Ground state of 5 logarithmic charges on the interval (−1, 2) beside 3 fixed charges

5 classical unit charges move on the interval (−1, 2), with the pair energy −ln|x − x′|. Each also has the energy U(x) = −ln|x + 1| − (3/2) ln|x| − 3 ln|x − 2|, from a charge 1 fixed at −1, a charge 3/2 fixed at 0 and a charge 3 fixed at 2. Find the lowest energy E₀, and how many charges lie on each side of 0.

Bounds, including the cost of any other n, are rounded outwards (lower ones down, upper ones up). Gaps come from the printed bounds.

With the order fixed, and the number n of charges left of 0, every term is convex, so the energy lies above its tangent plane and a stationary point is that sector's minimum. Following Stieltjes, let y = Π(x − x_i). The force on x_i from the other mobile charges is y″/(2y′), and must equal U′ = −1/(x + 1) − (3/2)/x − 3/(x − 2). So (x³ − x² − 2x)y″ + (11x² − x − 6)y′ vanishes at all 5 zeros of y, and is a multiple of y. The leading power fixes the factor as 75x + λ, with λ still free.

Moving 75xy to the left leaves a tridiagonal eigenvalue problem for λ:
1 ↦ −75x
x ↦ −64x² − x − 6
x² ↦ −51x³ − 4x² − 16x
x³ ↦ −36x⁴ − 9x³ − 30x²
x⁴ ↦ −19x⁵ − 16x⁴ − 48x³
x⁵ ↦ −25x⁵ − 70x⁴
The leading minors of λ minus this matrix, by the three-term recursion, are
λ
λ² + λ − 450
λ³ + 5λ² − 1470λ − 1800
λ⁴ + 14λ³ − 2955λ² − 16560λ + 672300
λ⁵ + 30λ⁴ − 4459λ³ − 72480λ² + 2947500λ + 13867200
λ⁶ + 55λ⁵ − 5039λ⁴ − 202575λ³ + 5065650λ² + 109579500λ − 547479000

The last has 6 real roots. Each gives a y with a different n, as isolating its zeros in interval arithmetic shows, so every sector is covered. Σx and E use the unrounded zeros.
λ | Σx | zeros | n | E, at least
−79.057 | −2.845 | −0.936, −0.794, −0.593, −0.367, −0.155 | 5 | 7.9224
−47.284 | −1.173 | −0.921, −0.746, −0.502, −0.234, 1.23 | 4 | 0.9181
−20.07 | 0.259 | −0.901, −0.682, −0.372, 0.834, 1.38 | 3 | −2.6516
4.303 | 1.542 | −0.873, −0.579, 0.522, 1.007, 1.464 | 2 | −3.256144
29.379 | 2.862 | −0.815, 0.316, 0.707, 1.127, 1.527 | 1 | −0.9675
57.729 | 4.354 | 0.201, 0.495, 0.851, 1.226, 1.581 | 0 | 4.6378
Each sector attains its E, so −3.256144 ≤ E₀ ≤ −3.256143, with n = 2. Any other n costs at least 0.60 more. For n = 2, y ≈ x⁵ − 1.542x⁴ − 1.075x³ + 1.732x² + 0.2791x − 0.3892.

Cluster bounds, for comparison. Averaging over all subsets of m charges, E is 20/(m(m − 1)) times the mean energy of a subset in the weaker field tU, with t = (m − 1)/4. The same equation gives a subset's minimum. The last column is the gap per pair, relative to the unit coupling.
m | t | best positions | minimum | factor | lower bound | gap
2 | 1/4 | −0.798, 1.194 | −1.07750 | 10 | −10.775 | 75%
3 | 1/2 | −0.81, 0.587, 1.388 | −1.75589 | 10/3 | −5.853 | 26%
4 | 3/4 | −0.874, −0.519, 0.744, 1.385 | −2.67718 | 5/3 | −4.462 | 12%